Lehmann's bounds on four ¹Σ⁺ levels of BH₂⁵⁺ (line with spacings R and 2R, R = 1 bohr)

Two electrons move in the continuum around fixed nuclei: B, H(1) and H(2) lie on a line in that order, with spacings R and 2R, where R = 1. In atomic units Ĥ = h₁ + h₂ + 1/r₁₂, with h = −∇²/2 − 5/r_B − 1/r_H(1) − 1/r_H(2). Energies omit the nuclear repulsion, 5/1 + 1/2 + 5/3 ≈ 7.167. The point group is C∞v, of whose rotations about the z axis only multiples of 45° are used to sort the states. In the sector ¹Σ⁺ (totally symmetric), the levels are E₀ ≤ E₁ ≤ …, with each multiplet counted once. Enclose the lowest few together.

Energy bounds are rounded outwards (lower ones and ρ down, upper ones up), and certified gaps are rounded up. Heights above E₀ and their percentages come from the printed bounds.

The states of h below −1.12 are counted by the eigenvalues above 1 of its Birman–Schwinger kernel. Expanding that in 1950 Sturmians, with a bound on the rest, shows that eigenvalue number 32 is at most 0.984, so there are only 31: 11×σ + 6×π + 3×δ + φ. Gaussian orbitals |i⟩ approximate those, and 6×σ + 3×π + δ more allow for correlation. Bounds on their residuals prove h ≥ Σ eᵢ|i⟩⟨i| − 1.12(1 − P), where P projects on all 45. These are the main ones used below, with their radius about the centre of charge, their mean inverse distance from each kind of centre (which shows where they sit) and their e:

orbital | √⟨r²⟩ | ⟨1/r_B⟩ | ⟨1/r_H(1)⟩ | ⟨1/r_H(2)⟩ | e
1σ | 0.661 | 5.00 | 1.01 | 0.33 | −13.848
2σ | 0.842 | 1.29 | 1.76 | 0.44 | −5.077
3σ | 1.50 | 1.30 | 0.62 | 0.28 | −4.015
4σ | 1.9 | 0.63 | 0.78 | 0.90 | −2.865
5σ | 2.0 | 0.65 | 0.80 | 0.38 | −2.393
6σ | 2.7 | 0.58 | 0.49 | 0.52 | −1.977
7σ | 2.7 | 0.58 | 0.50 | 0.64 | −1.962

Without repulsion a configuration has its bare energy, the sum of its e. A state with an electron outside P is only known to lie above −13.848 − 1.12 = −14.968, a ceiling on every bound from these orbitals. Bazley's projection restores part of the repulsion: by Cauchy–Schwarz, 1/r₁₂ is at least the operator that is (Q r₁₂ Q)⁻¹ on a set Q of configurations and 0 elsewhere, so that replacement lowers every level.

Alone in Q, a configuration is lifted by 1/⟨r₁₂⟩, which is less than its true ⟨1/r₁₂⟩, while the others stay at their bare energies. The lowest few are:

sector | configuration | bare | ⟨r₁₂⟩ | bare + 1/⟨r₁₂⟩ | ⟨1/r₁₂⟩
¹Σ⁺ | (1σ)² | −13.848 − 13.848 = −27.696 | 0.4377 | −25.41 | 3.12
¹Σ⁺ | 1σ 2σ | −13.848 − 5.077 = −18.925 | 1.035 | −17.96 | 1.30
¹Σ⁺ | 1σ 3σ | −13.848 − 4.015 = −17.863 | 1.119 | −16.97 | 1.25
¹Σ⁺ | 1σ 4σ | −13.848 − 2.865 = −16.713 | 2.216 | −16.26 | 0.625
¹Σ⁺ | 1σ 5σ | −13.848 − 2.393 = −16.241 | 1.920 | −15.72 | 0.648
¹Σ⁺ | 1σ 6σ | −13.848 − 1.977 = −15.825 | 2.482 | −15.42 | 0.594
¹Σ⁺ | 1σ 7σ | −13.848 − 1.962 = −15.810 | 2.625 | −15.43 | 0.553

That projection supplies a ρ ≤ Eₙ. Take the lowest n Ritz functions ψ of K correlated Gaussians, with upper bounds λ and residuals r = (Ĥ − λ)ψ. If their matrix of (Ĥ − x)(Ĥ − ρ) has k negative eigenvalues, then at least k levels lie between x and ρ, so Eₙ₋ₖ > x. That is Lehmann's bound. Even with half its kinetic energy, h is certified to stay above −29. So with T the electrons' kinetic energy and any s > 0, Ĥ + c ≥ (T + s)/2 for c = 58 + s/2. Dividing the product by Ĥ + c gives a weighted bound, in which (ρ + c)μ takes the place of ‖r‖² when x is near λ, for a certified μ ≥ 2⟨r|(T + s)⁻¹|r⟩. For comparison, "one by one" estimates the gap from applying that to single functions from the top down, each taking as its ρ the better of the result for the level above and Bazley's bound on it.

¹Σ⁺ has 17·18/2 (σ⊗σ) + 9·10/2 (π⊗π) + 4·5/2 (δ⊗δ) + 1·2/2 (φ⊗φ) = 209 configurations. With Q made from the lowest orbitals:

orbitals | size of Q | E₀ ≥ | E₁ ≥ | E₂ ≥ | E₃ ≥ | E₄ ≥
1 | 1 | −25.412 | −18.925 | −17.863 | −16.713 | −16.241
2 | 3 | −25.381 | −17.937 | −17.863 | −16.713 | −16.241
4 | 4 | −25.375 | −17.935 | −17.863 | −16.713 | −16.241
5 | 7 | −25.333 | −17.932 | −16.929 | −16.713 | −16.241
8 | 13 | −25.326 | −17.906 | −16.927 | −16.241 | −16.234
13 | 22 | −25.322 | −17.902 | −16.923 | −16.234 | −15.825
18 | 47 | −25.304 | −17.878 | −16.889 | −16.206 | −15.683
31 | 94 | −25.296 | −17.871 | −16.878 | −16.203 | −15.670
38 | 148 | −25.220 | −17.823 | −16.820 | −16.186 | −15.646
45 | 209 | −24.918 | −17.763 | −16.757 | −16.168 | −15.639

Take n = 4, ρ = −15.639, s = 20 and c = 68. In brackets is each Ritz value's gap to its weighted lower bound, with both rounded outwards:

K | λ₀ | λ₁ | λ₂ | λ₃ | seconds
8 | −24.236 (42.429) | −17.139 (29.696) | −16.235 (20.145) | −15.659 (13.649) | 0.1
16 | −24.658 (11.100) | −17.565 (8.635) | −16.600 (8.790) | −15.981 (7.209) | 0.3
32 | −24.700 (0.156) | −17.688 (2.967) | −16.700 (2.103) | −16.105 (2.069) | 0.7
64 | −24.709 (0.019) | −17.717 (0.183) | −16.714 (0.480) | −16.140 (0.815) | 2.0
128 | −24.7109 (0.0021) | −17.720 (0.020) | −16.717 (0.030) | −16.145 (0.127) | 6.6
256 | −24.71103 (0.00047) | −17.7206 (0.0030) | −16.7176 (0.0050) | −16.146 (0.024) | 25

At K = 256, the certified gaps compare with the estimates from the matrix's diagonal alone:

level | ‖r‖²/(ρ − λ) | unweighted gap | μ(ρ + c)/(ρ − λ) | weighted gap | one by one
E₀ | 5.57/9.07203 ≈ 0.61 | 4.0 | 7.86×10⁻⁵·52.361/9.07203 ≈ 0.00045 | 0.00047 | 0.00057
E₁ | 6.53/2.0816 ≈ 3.1 | 7.7 | 0.000116·52.361/2.0816 ≈ 0.0029 | 0.0030 | 0.0060
E₂ | 6.72/1.0786 ≈ 6.2 | 6.3 | 0.000102·52.361/1.0786 ≈ 0.0050 | 0.0050 | 0.0096
E₃ | 6.32/0.507 ≈ 12 | 4.7 | 0.000228·52.361/0.507 ≈ 0.024 | 0.024 | 0.024

Unweighted, λ − ‖r‖²/(ρ − λ) is lower for the top function (about −28.15) than for the first (−25.32), and counting down from ρ gives the lowest bound to E₀.

level | leading configurations (uncertified) | best enclosure | height above E₀
E₀ | (1σ)² 98% | [−24.71150, −24.71103] | —
E₁ | 1σ 2σ 95% | [−17.7236, −17.7206] | [6.98743, 6.99090] (±0.025%)
E₂ | 1σ 3σ 94% | [−16.7226, −16.7176] | [7.98843, 7.99390] (±0.034%)
E₃ | 1σ 4σ 89% | [−16.168, −16.146] (Bazley's) | [8.54303, 8.56550] (±0.13%)